A four-state model of the electron repulsion of HOAl, bounded by hand

HOAl is linear, in the order H–O–Al along z. It has O–H = 0.96 Å and O–Al = 1.69 Å. Take the Coulomb Hamiltonian Ĥ of 8 electrons (14 more are frozen) in 8 orbitals: 6σ² 2π⁴ 7σ² of Hartree–Fock (RHF) in cc-pVDZ, and the 4 virtual combinations closest to the STO-3G space. A is the electron repulsion, Σ1/r_ij over pairs of the 8 active electrons (in Eh).

Keep only the RHF determinant Φ and the normalized parts 7σ² → 3π² of ĤΦ, 2π → 3π of AΦ and 6σ 2π → 3π 9σ of ĤΦ. In that order, rounding defines a finite model. With rows separated by semicolons, the energy above Φ's, in 0.01 Eh, is
H = [0, 10, 0, 11; 10, 62, 1, 0; 0, 1, 53, −17; 11, 0, −17, 167],
and A = 12.275 + 0.1B, with
B = [0, 1, 8, 1; 1, 8, 0, 0; 8, 0, −13, 9; 1, 0, 9, −15].
Enclose ⟨B⟩ in the lowest eigenvector ψ of H, whose eigenvalue is E₀. Bounds are rounded outwards.

The bounds on s² and 2sΔ, and the second proof's energy U, are rounded up before they are used. Widths and the percentage come from the printed numbers.

Without its first row and column, H has Gershgorin discs that start at 62 − 1 = 61, 53 − 1 − 17 = 35 and 167 − 17 = 150. By interlacing, its second eigenvalue is at least β = 35. The discs of B give −30 ≤ B ≤ 10. A trial vector with mean energy U and variance σ² is within an angle of ψ whose sine s obeys s² ≤ σ²/(σ² + (β − U)²). If B has mean b and variance Δ² in it, splitting ψ along and across it gives b − 2sΔ − s²(b + 30) ≤ ⟨B⟩ ≤ b + 2sΔ + s²(10 − b).

Φ itself has U = b = 0, σ² = 10² + 11² = 221 and Δ² = 1² + 8² + 1² = 66. So s² ≤ 221/(221 + 35²) ≈ 0.153, 2sΔ ≤ 6.36, and ⟨B⟩ lies in [−11, 8].

First-order perturbation theory gives (1, −10/62, 0/53, −11/167), and 20 times that rounds to v = (20, −3, 0, −1). Then v·v = 410, Hv = (−41, 14, 14, 53) and Bv = (−4, −4, 151, 35), so U = −915/410 ≈ −2.23171, σ² = 4882/410 − U² ≈ 6.9268, b = −103/410 ≈ −0.251 and Δ² = 24058/410 − b² ≈ 58.61. So s² ≤ 6.9268/(6.9268 + 37.232²) ≈ 0.00498, 2sΔ ≤ 1.09, and ⟨B⟩ lies in [−1.5, 0.9].

Correcting each entry but the first by its residual over H_ii − U gives (20, −3 − 7.3/64.2, −14/55.2, −1 − 50.8/169.2), and 5 times that rounds to v = (100, −16, −1, −6). Then v·v = 10293, Hv = (−226, 7, 33, 115) and Bv = (−30, −28, 759, 181), so U = −23435/10293 ≈ −2.27679, σ² = 65439/10293 − U² ≈ 1.1738, b = −4397/10293 ≈ −0.427 and Δ² = 610526/10293 − b² ≈ 59.13. So s² ≤ 1.1738/(1.1738 + 37.277²) ≈ 0.000845, 2sΔ ≤ 0.448, and ⟨B⟩ lies in [−0.91, 0.03].

A second proof needs no gap. If H + λB − L is positive, its mean in ψ gives λ⟨B⟩ ≥ L − E₀ ≥ L − U, with U = −2.276 from the last v. Each L is just under the lowest eigenvalue of H + λB, found numerically, at the best of 12 round λ of each sign. For λ = 0.1 and L = −2.356 that matrix is [2.356, 10.1, 0.8, 11.1; 10.1, 65.156, 1, 0; 0.8, 1, 54.056, −16.1; 11.1, 0, −16.1, 167.856]. Eliminating from the last row up, exactly but shown rounded, leaves [1.622, 10.1, 1.8647; 10.1, 65.156, 1; 1.8647, 1, 52.5118], then [1.5558, 10.0645; 10.0645, 65.137], and finally 1.5558 − 10.0645²/65.137 ≈ 0.0007. All pivots are positive, so ⟨B⟩ ≥ (−2.356 + 2.276)/0.1 = −0.8.

For λ = −0.1 and L = −2.242 that matrix is [2.242, 9.9, −0.8, 10.9; 9.9, 63.442, 1, 0; −0.8, 1, 56.542, −17.9; 10.9, 0, −17.9, 170.742]. Eliminating from the last row up, exactly but shown rounded, leaves [1.5462, 9.9, 0.3427; 9.9, 63.442, 1; 0.3427, 1, 54.6654], then [1.544, 9.8937; 9.8937, 63.4237], and finally 1.544 − 9.8937²/63.4237 ≈ 0.0006. All pivots are positive, so ⟨B⟩ ≤ (−2.242 + 2.276)/(−0.1) = −0.34.

The second proof's interval is 2.0 times narrower than the first proof's best. Together they put ⟨B⟩ in [−0.8, −0.34], and this model's ⟨A⟩ in [12.195, 12.241] Eh. Diagonalization (uncertified) gives E₀ = −2.287, a second eigenvalue of 50.4 against β = 35, and ⟨B⟩ = −0.568, of whose size the width is 81%. With all ¹A₁ states of these orbitals, ⟨A⟩ would be 12.13; the bounds cover neither the truncation nor the rounding.